Quantum Max Cut on a graph with 6 vertices and 11 edges

On 6 qubits, hᵢⱼ = (1 − SWAPᵢⱼ)/2 projects on a singlet. Bound the top eigenvalue λ of Σ hᵢⱼ over the 11 edges 1–2, 1–3, 1–5, 2–3, 2–4, 2–6, 3–4, 3–5, 4–5, 4–6, 5–6.

Bounds are rounded outwards (lower ones down, upper ones up). Percentages come from the printed bounds, and the share of λ that the matching achieves is rounded down.

Any state's score bounds λ from below. A maximum cut, {1,3,4,6} | {2,5}, misses 1–3, 3–4, 4–6, and scores 8/2 as a product state. Singlets on the matching 1–5, 2–6, 3–4 leave 1/4 on the other edges, and score 3 + 8/4 = 5.

From above, a star of d edges has Σh ≤ (d+1)/2, so the positive parts of 2⟨h⟩ − 1 form a fractional matching. Its dual, yᵢ + yⱼ ≥ 1 with y = 1/2 on every vertex, gives λ ≤ (11 + 3)/2 = 7.

Squares of Hermitian operators are nonnegative, and expand by h² = h and {hᵢⱼ, hᵢₖ} = (hᵢⱼ + hᵢₖ − hⱼₖ)/2. Images are under the 4 symmetries generated by (1 6)(3 4) and (2 5).
  (7 − 4(h₁₂ + h₁₃ + h₁₅))² = 49 − 24(h₁₂ + h₁₃ + h₁₅) − 8(h₂₃ + h₂₅ + h₃₅), weight 3, 2 images
  (2 − (h₁₂ + h₂₃ + h₂₄ + h₂₆))² = 4 − 1.5(h₁₂ + h₂₃ + h₂₄ + h₂₆) − 0.5(h₁₃ + h₁₄ + h₁₆ + h₃₄ + h₃₆ + h₄₆), weight 24, 2 images
  (3 − 2(h₁₂ + h₁₃ + h₂₃))² = 9 − 6(h₁₂ + h₁₃ + h₂₃), weight 2, 4 images
  (3 − 2(h₂₃ + h₂₄ + h₃₄))² = 9 − 6(h₂₃ + h₂₄ + h₃₄), weight 8, 2 images
The weighted sum is ≥ 0, with constant 2×3×49 + 2×24×4 + 4×2×9 + 2×8×9 = 702. Dropping non-edges, each coefficient of −h should reach 120:
  1–2, 1–5, 2–6, 5–6: 3×24 + 24×1.5 + 2×6 = 120
  1–3, 4–6: 3×24 + 2×24×0.5 + 2×2×6 = 120
  2–3, 2–4, 3–5, 4–5: 3×8 + 24×1.5 + 2×6 + 8×6 = 120
  3–4: 2×24×0.5 + 2×8×6 = 120
So λ ≤ 702/120 = 5.85.

Diagonalization certifies 5.70710 ≤ λ ≤ 5.70711. Measured from the lower end, the stars are 23% off and these squares 2.5%. At level k of a hierarchy, a semidefinite program finds the best sum of squares of degree-k polynomials in Paulis or swaps:
  Pauli level 1 (7 moments): λ ≤ 7.2297, 27% off
  swap level 1 (24 moments): λ ≤ 5.70711, <0.001% off
  Pauli level 2 (24 moments): λ ≤ 5.70711, <0.001% off
  swap level 2 (31 moments, 0.1 s): λ ≤ 5.70711, <0.001% off

Total spin 3 scores 0. For each lower total spin S, the top eigenvalue, and its bound from swap level 1 with ⟨hS²⟩ = S(S+1)⟨h⟩ imposed:
  S = 2, irrep [5,1], dimension 6 − 1 = 5: 3; bound 3.001
  S = 1, irrep [4,2], dimension 15 − 6 = 9: 5; bound 5.001
  S = 0, irrep [3,3], dimension 20 − 15 = 5: x/2 ≈ 5.707, where x² − 20x + 98 = 0; bound 5.708
Only S = 0 has a bound reaching λ.

By the printed squares alone, the matching achieves 5/5.85 ≥ 85.4% of λ.